Closed-form bounds for a benzenoid C₃₃H₁₉ radical of eight rings in the Hubbard model

The molecule is C₃₃H₁₉, with the SMILES [CH]1C=CC=C2C=C3C(=CC4=C5C3=CC3=C6C=CC7=CC=CC=C7C6=CC=C3C5=CC=C4)C=C12. Its 33 carbons, numbered in that order, have one π orbital each, and the 40 bonds are 1–2–…–31, 32–33, 1–33, 5–33, 7–12, 8–32, 10–31, 11–28, 14–27, 15–24 and 18–23. The Hamiltonian is H = −t Σ hᵢⱼ + U Σ nᵢ↑nᵢ↓, where hᵢⱼ = Σσ (c†ᵢσ cⱼσ + h.c.) hops along a bond. Here t = 1 and U = 4, so energies are in units of t.

We bracket E₀, the lowest energy of this finite lattice model with 33 π electrons, from the bond graph and its spectrum. Working figures are rounded, while bounds come from interval arithmetic.

Bounds are rounded outwards (lower ones down, upper ones up), and working figures to the nearest. Gaps and percentages come from the printed bounds.

The graph is bipartite, with the 17 atoms 1, 3, 5, 7, 9, 11, 13, 15, 17, 19, 21, 23, 25, 27, 29, 31 and 32 on one sublattice and 16 on the other, so by Lieb's theorem the ground state has spin 1/2. Its adjacency matrix A has one zero eigenvalue, and the others are ±x, where y = x² solves y¹⁶ − 40y¹⁵ + 719y¹⁴ − … + 5825 = 0. So x = 2.6102, 2.4341, 2.2694, 2.0182, 1.8422, 1.6341, 1.5348, 1.3867, 1.3447, 1.2133, 1.1365, 1, 0.9195, 0.8132, 0.6310 and 0.4679. Dropping the repulsion gives E₀ ≥ −2Σx ≥ −46.512.

At half filling the repulsion equals 2Σ(nᵢ − 1)². Give each atom all of its repulsion and half of each hop. Its d neighbours act as one orbital with hopping √d/2, so that star's lowest energy is 1 − √(1 + d). With 19 of degree 2 and 14 of degree 3, E₀ ≥ −19×0.7321 − 14×1.0000 = −27.9099.

Langer and Mattis's bound splits H − 33 by spin, into two copies of Tσ + Σsᵢ(nᵢσ − ½), where Tσ is one spin's hopping and sᵢ = 2nᵢ,−σ − 1 = ±1 is conserved. With s the diagonal matrix of those signs, each is at least −½tr√(A² + 1 − (As + sA)). Changing sign on one sublattice reverses only the last term, so by concavity it can be dropped:
E₀ ≥ 33 − tr√(A² + 1) ≈ 33 − 2(2.7952 + 2.6315 + 2.4800 + 2.2524 + 2.0961 + 1.9158 + 1.8318 + 1.7097 + 1.6758 + 1.5723 + 1.5138 + 1.4142 + 1.3585 + 1.2889 + 1.1824 + 1.1041) − 1 = −25.6450, and the certified bound is E₀ ≥ −25.645.

For upper bounds, let the two spins fill the negative levels of −A with opposite staggered potentials ±Δ. At Δ = 1.5, with ω = √(x² + Δ²), each eigenvalue ±x contributes −x²/ω to the hopping energy and Δ/ω to the total staggered moment.

x | eigenvalues | ω | x²/ω | Δ/ω
2.6102 | 2 | 3.0105 | 2.2631 | 0.4983
2.4341 | 2 | 2.8592 | 2.0722 | 0.5246
2.2694 | 2 | 2.7203 | 1.8932 | 0.5514
2.0182 | 2 | 2.5146 | 1.6198 | 0.5965
1.8422 | 2 | 2.3756 | 1.4286 | 0.6314
1.6341 | 2 | 2.2182 | 1.2038 | 0.6762
1.5348 | 2 | 2.1461 | 1.0976 | 0.6989
1.3867 | 2 | 2.0428 | 0.9413 | 0.7343
1.3447 | 2 | 2.0145 | 0.8976 | 0.7446
1.2133 | 2 | 1.9293 | 0.7630 | 0.7775
1.1365 | 2 | 1.8819 | 0.6863 | 0.7971
1.0000 | 2 | 1.8028 | 0.5547 | 0.8320
0.9195 | 2 | 1.7594 | 0.4806 | 0.8526
0.8132 | 2 | 1.7063 | 0.3876 | 0.8791
0.6310 | 2 | 1.6273 | 0.2447 | 0.9218
0.4679 | 2 | 1.5713 | 0.1393 | 0.9546
0.0000 | 1 | 1.5000 | 0.0000 | 1.0000

The hopping energy is −33.3468, and the moment per atom is m = 0.73763. Each atom's double occupancy is (1 − mᵢ²)/4, and uneven moments only lower the total, so this spin-density wave's repulsion is at most 33(1 − m²) ≈ 15.0448, and E₀ ≤ −18.302. A self-consistent unrestricted determinant reaches −18.358, with |n↑ − n↓| = 0.78 (9, 32), 0.77 (1, 4, 6, 13, 17, 19, 29, 31), 0.76 (2, 3, 16, 20, 21, 22, 25, 26, 30), 0.68 (7, 12, 14, 15, 23, 24, 27, 28) and 0.67 (5, 8, 10, 11, 18, 33) on the atoms in brackets.

A product of singlets puts the six-electron ground state on the hexagons {1, 2, 3, 4, 5, 33}, {10, 11, 28, 29, 30, 31}, {14, 15, 24, 25, 26, 27} and {18, 19, 20, 21, 22, 23} (at most −3.6687 each) and the two-electron one on 6–7, 8–32, 12–13 and 16–17 (2 − √8 = −0.8284 each), and leaves one electron on atom 9. The other 12 bonds average to zero, so E₀ ≤ −17.988.

With the unrestricted determinant, −25.645 ≤ E₀ ≤ −18.358, a gap of 40% of that state's binding energy from separate atoms. The ground state is also a trial state at any other U′, with energy E₀ + (U′ − 4)D, where D = Σ⟨nᵢ↑nᵢ↓⟩. Langer and Mattis's bound is −42.726 at U′ = 0.5 and −11.730 at U′ = 12.5, so (−11.730 + 18.358)/8.5 ≤ D ≤ (−18.358 + 42.726)/3.5. The mean double occupancy D/33 therefore lies between 0.023 and 0.211.